Casimir bounds for spins 1 on a centred cuboctahedron

All 13 sites have spin s = 1. H = Σ J Sᵢ·Sⱼ over 36 bonds:
J = 1 on the path 1–2–…–12, 1–3, 1–6, 1–7, 2–8, 2–9, 3–5, 4–9, 4–10, 5–11, 6–11, 7–12, 8–12, 10–12
J = −1 on 1–13, 2–13, 3–13, 4–13, 5–13, 6–13, 7–13, 8–13, 9–13, 10–13, 11–13, 12–13
Bound E₀, the lowest of its 1,594,323 energies, by splitting H into solvable pieces.

Bounds are rounded outwards (lower ones down, upper ones up). Gaps, the slack and its shares come from the printed numbers.

If H is a sum of pieces, E₀ is at least the sum of their lowest eigenvalues. S(A) sums the spins on the sites A, so S(A)² = Σ s(s+1) + 2Σ Sᵢ·Sⱼ. Two such spins of sizes a and b, coupled to c (written a ⊗ b → c), have S(A)·S(B) = [c(c+1) − a(a+1) − b(b+1)]/2. Images are under the 48 symmetries generated by (1 2)(4 5)(6 9)(7 8)(10 11), (2 3)(4 9)(5 8)(6 7)(11 12) and (1 6 11 10 9 2)(3 7 5 12 4 8).

Minimizing each bond, E₀ ≥ −24×1×(1 + 1) − 12×1×1 = −60. That would need S₁·S(2,3,6,7) = −4×2 = −8, below its minimum −5.

A star is a site with some of its neighbours. A linear program shares the couplings among stars:
  0.5 S₁·S(2,3,6,7) ≥ −0.5×1×(4 + 1) = −2.5 [12 images]
  −S₁·S₁₃ ≥ −1×1 = −1 [12 images]
Pairs in several pieces get their full J: 2×0.5 = 1 on 1–2 (and pairs equivalent by symmetry). So E₀ ≥ −12×2.5 − 12×1 = −42. No weights do better: ⟨Sᵢ·Sⱼ⟩ = −1.25 on 1–2; 1 on 1–13 (and images) obeys all such inequalities at this energy. But it makes S(1,2,3)² = 6 + 2×(−3×1.25) = −1.5, below its minimum 0.

Adding triangles and tetrahedra:
  0.5 S(1,2,3)² ≥ 0 [8 images]
  −S₁·S₁₃ ≥ −1×1 = −1 [12 images]
Subtract the squares' s(s+1) terms, 12×2 = 24. So E₀ ≥ −12×1 − 24 = −36. Bicliques such as S(1,13)·S(2,3,6,7) gain nothing.

S(A)², S(B)² and S(A)·S(B) commute, so mixed pieces are solvable too, bonded or not:
  −0.032 S(1,2,3)·S(4,9,10) + 0.012 S(1,2,3)² + 0.012 S(4,9,10)² is least at 3 ⊗ 3 → 6: −0.032×9 + 0.012×12 + 0.012×12 = 0 [12 images]
  −0.018 S(1,13)·S(4,5,8,9) + 0.004 S(1,13)² + 0.008 S(4,5,8,9)² is least at 2 ⊗ 2 → 4: −0.018×4 + 0.004×6 + 0.008×6 = 0 [24 images]
  0.204 S₁·S(2,3,6,7) + 0.034 S(2,3,6,7)² is least at 1 ⊗ 3 → 2: 0.204×(−4) + 0.034×12 = −0.408 [12 images]
  −0.436 S₁₃·S(1,2,3) + 0.218 S(1,2,3)² is least at 1 ⊗ 1 → 2: −0.436×1 + 0.218×2 = 0 [8 images]
Pairs in several pieces get their full J: 0.436 + 2×0.204 + 0.068 + 3×0.024 + 3×0.016 − 0.032 = 1 on 1–2; 0.068 + 2×0.016 − 2×0.018 − 2×0.032 = 0 on 1–4; 2×0.068 − 4×0.018 − 2×0.032 = 0 on 1–5; 4×0.016 − 2×0.032 = 0 on 1–10; 2×0.008 − 8×0.018 − 2×0.436 = −1 on 1–13 (and pairs equivalent by symmetry). Subtract the squares' s(s+1) terms, 8.688×2 = 17.376. So E₀ ≥ −12×0.408 − 17.376 = −22.272.

Any state's mean energy bounds E₀ from above. A collinear state with 2, 5, 7, 10 down frustrates 1–3, 1–6, 2–13, 3–4, 4–9, 5–13, 6–11, 7–13, 8–9, 8–12, 10–13, 11–12 and gives −24×1 + 12×1 = −12. In a coupled state Sᵢ acts as gᵢS(A) (projection theorem), with g = 1 at first. Joining A to B adds the energy K times the product S(A)·S(B), where K = Σ J gᵢgⱼ over the bonds between them:
  Align S(1,5,8,10) to 4: g = 1/4.
  Align S(2,4) to 2: g = 1/2.
  Align S(3,9) to 2: g = 1/2.
  Align S(6,12) to 2: g = 1/2.
  Align S(7,11) to 2: g = 1/2.
  S(6,12) with S(7,11), 2 ⊗ 2 → 1: product (2 − 6 − 6)/2 = −5, K = 4×1×(1/2)×(1/2) = 1, energy −5; g scales by 1/2 and 1/2.
  S(2,4) with S(3,9), 2 ⊗ 2 → 1: product (2 − 6 − 6)/2 = −5, K = 4×1×(1/2)×(1/2) = 1, energy −5; g scales by 1/2 and 1/2.
  S(1,5,8,10) with S(2,3,4,9), 4 ⊗ 1 → 3: product (12 − 20 − 2)/2 = −5, K = 8×1×(1/4)×(1/4) = 0.5, energy −2.5; g scales by (20 − 5)/12 = 5/4 and −1/4.
  S(1…5,8,9,10) with S(6,7,11,12), 3 ⊗ 1 → 2: product (6 − 12 − 2)/2 = −4, K = 8×1×(1/4)×(5/16) = 0.625, energy −2.5; g scales by (12 − 4)/6 = 4/3 and −1/3.
  S(1…12) with S₁₃, 2 ⊗ 1 → 3: product (12 − 6 − 2)/2 = 2, K = −4×1×(5/12) − 8×1×(−1/12) = −1, energy −2.
So E₀ ≤ −2×5 − 2×2.5 − 2 = −17, with S = 3.

method | certified E₀ | relative gap to −17.933
36 bonds | ≥ −60.000 | 235%
+ 4395 stars | ≥ −42.000 | 134%
+ 40 triangles and tetrahedra | ≥ −36.000 | 101%
+ 150 bicliques | ≥ −36.000 | 101%
56 pieces as above | ≥ −22.272 | 24%
best mixed pieces found on pairs, ≤ 6 connected sites, stars or bicliques (<0.1 s) | ≥ −22.257 | 24%
SDP, ⟨O†O⟩ ≥ 0 for O linear in the spins (5 moments, <0.1 s) | ≥ −26.001 | 45%
SDP, O quadratic (101 moments, 0.1 s) | ≥ −19.655 | 9.6%
collinear | ≤ −12.000 | 33%
coupled | ≤ −17.000 | 5.2%
matrix-product state (80 multiplets kept, S = 3, 4 s) | ≤ −17.933 | 0

Uncertified ⟨Sᵢ·Sⱼ⟩, averaged over images, in the matrix-product state (coupled state in brackets): −0.664 (−0.625) on 1–2, 0.166 (0.167) on 1–13. The last split's slack, −17.933 + 22.272 = 4.339, divides among its pieces by how far their means in that state (from unrounded correlations) exceed their minima:
piece | mean | minimum | share with images
−0.436 S₁₃·S(1,2,3) + 0.218 S(1,2,3)² | 0.222 | 0 | 41%
0.204 S₁·S(2,3,6,7) + 0.034 S(2,3,6,7)² | −0.289 | −0.408 | 33%
−0.032 S(1,2,3)·S(4,9,10) + 0.012 S(1,2,3)² + 0.012 S(4,9,10)² | 0.054 | 0 | 15%
−0.018 S(1,13)·S(4,5,8,9) + 0.004 S(1,13)² + 0.008 S(4,5,8,9)² | 0.020 | 0 | 11%